A two-dimensional donor in a disc with a magnetic field and a Robin wall: Temple and Lehmann bounds

In effective atomic units, H = ½(−i∇ + A)² − 2/r acts in the 2D continuum region r < 3, with ∂ψ/∂r = −½ψ at r = 3. The vector potential A_φ = 0.25r describes a uniform field B = 0.5. States go as e^(imφ). Enclose E, the lowest level with m = −1. Levels are counted within that sector.

Bounds, including intermediate ones, are rounded outwards (lower ones down, upper ones up). Gaps and percentages come from the printed numbers.

If E < ρ ≤ E₂, the second level, then (H − E)(H − ρ) ≥ 0. That gives Temple's E ≥ ⟨H⟩ − variance/(ρ − ⟨H⟩) whenever ⟨H⟩ < ρ. Here ½(m/r + A_φ)² = 0.5/r² − 0.25 + 0.03125r². A polynomial with one node whose local energy Hψ/ψ is proved to exceed −0.01 shows that E₂ does too. Rounding down, take ρ = −0.1.

Put r = 3x and write the radial function as r f(x). On 0 < x < 1,
  Hf = [−16x f″ − 48f′ − (192 + 72x − 81x³)f]/(288x).
The measure is x³ dx, and f needs f′(1) = −(5/2)f(1). The first four basis functions are
  f₁ = 7 − 5x,  Hf₁ = −(23/6)/x + 19/12 + (5/4)x + (63/32)x² − (45/32)x³
  f₂ = 9x − 7x²,  Hf₂ = −(3/2)/x − 26/9 + (29/12)x + (7/4)x² + (81/32)x³ − (63/32)x⁴
  f₃ = 11x² − 9x³,  Hf₃ = −44/9 + (1/6)x + (13/4)x² + (9/4)x³ + (99/32)x⁴ − (81/32)x⁵
  f₄ = 13x³ − 11x⁴,  Hf₄ = −(65/6)x + 6x² + (49/12)x³ + (11/4)x⁴ + (117/32)x⁵ − (99/32)x⁶
i, j | ⟨fᵢ, fⱼ⟩ | ⟨fᵢ, Hfⱼ⟩ | ⟨Hfᵢ, Hfⱼ⟩
1, 1 | 29/12 | −4363/2304 | 16223173/7741440
1, 2 | 29/15 | −7547/5760 | 46586153/31933440
2, 2 | 13/8 | −30733/34560 | 27085601/25546752
1, 3 | 269/168 | −78469/80640 | 28256461/25546752
2, 3 | 39/28 | −211591/332640 | ≈0.866719101
3, 3 | 49/40 | −50807/120960 | ≈0.795985576
1, 4 | 49/36 | −2549/3360 | ≈0.905263765
2, 4 | 437/360 | −628289/1330560 | ≈0.771388643
3, 4 | 49/45 | −216701/786240 | 4071523/5125120
4, 4 | 59/60 | −3347/24192 | ≈0.880916537

Alone, f₁ has ⟨H⟩ = −4363/5568 ≈ −0.784 and variance 0.2532. Subtracting 0.2532/0.684 ≈ 0.370 gives E ≥ −1.154.
The 2×2 secular equation ε² + 0.845124ε − 0.173098 ≈ 0 has roots −1.0155 and 0.17045 (rounded up), so E ≤ −1.0155. Lehmann's vector, which maximizes the Temple bound, is near
  f = 2f₁ − f₂ = 14 − 19x + 7x²,
  Hf = −(37/6)/x + 109/18 + (1/12)x + (35/16)x² − (171/32)x³ + (63/32)x⁴,
with ⟨H⟩ ≈ −0.906 and variance 0.1934. Subtracting 0.1934/0.806 ≈ 0.240 gives E ≥ −1.146.
The 3×3 secular equation ε³ − 1.27387ε² − 2.53389ε + 0.00348704 ≈ 0 has roots −1.0785, 0.0013753 and 2.3511 (rounded up), so E ≤ −1.0785. Lehmann's vector is near
  f = 3f₁ − 3f₂ + f₃ = 21 − 42x + 32x² − 9x³,
  Hf = −7/x + 307/36 − (10/3)x + (125/32)x² − (153/16)x³ + 9x⁴ − (81/32)x⁵,
with ⟨H⟩ ≈ −0.964 and variance 0.1512. Subtracting 0.1512/0.864 ≈ 0.175 gives E ≥ −1.139.
The 4×4 secular equation ε⁴ − 7.11557ε³ + 4.15415ε² + 14.2782ε + 0.0730918 ≈ 0 has roots −1.0871, −0.0051268, 2.1731 and 6.0349 (rounded up), so E ≤ −1.0871. Lehmann's vector is near
  f = 11f₁ − 24f₂ + 21f₃ − 7f₄ = 77 − 271x + 399x² − 280x³ + 77x⁴,
  Hf = −(37/6)/x − 191/12 + (421/12)x + (189/32)x² − (5525/96)x³ + (2975/32)x⁴ − (315/4)x⁵ + (693/32)x⁶,
with ⟨H⟩ ≈ −1.0842 and variance 0.01221. Subtracting 0.01221/0.9842 ≈ 0.0124 gives E ≥ −1.0966.

More polynomials close the gap, which is given relative to Δ = E₂ − E ≈ 1.08:
functions | Ritz upper | Temple with Ritz's vector | Lehmann lower | gap/Δ | seconds
1 | −0.78 | −1.16 | −1.16 | 0.35 | 0.001
2 | −1.01 | −1.27 | −1.15 | 0.13 | 0.002
3 | −1.078 | −1.159 | −1.138 | 0.056 | 0.004
4 | −1.0871 | −1.0967 | −1.0961 | 0.0083 | 0.004
6 | −1.087698 | −1.087726 | −1.087720 | 2.0e-5 | 0.007
8 | −1.087698991 | −1.087699018 | −1.087699009 | 1.7e-8 | 0.01

At ρ = −0.1, raising the lower bound from −1.0961 to −1.087699009 closes 93% of the 4-function gap.

Local-energy bounds on the lowest level at five values of m:
m | lower | upper
1 | −0.5877 | −0.5876
0 | −7.9971 | −7.9970
−1 | −1.0877 | −1.0876
−2 | −0.5467 | −0.5466
−3 | −0.1756 | −0.1755
So E lies above the lowest level of m = 0, and below every level of m = 1, −2 and −3.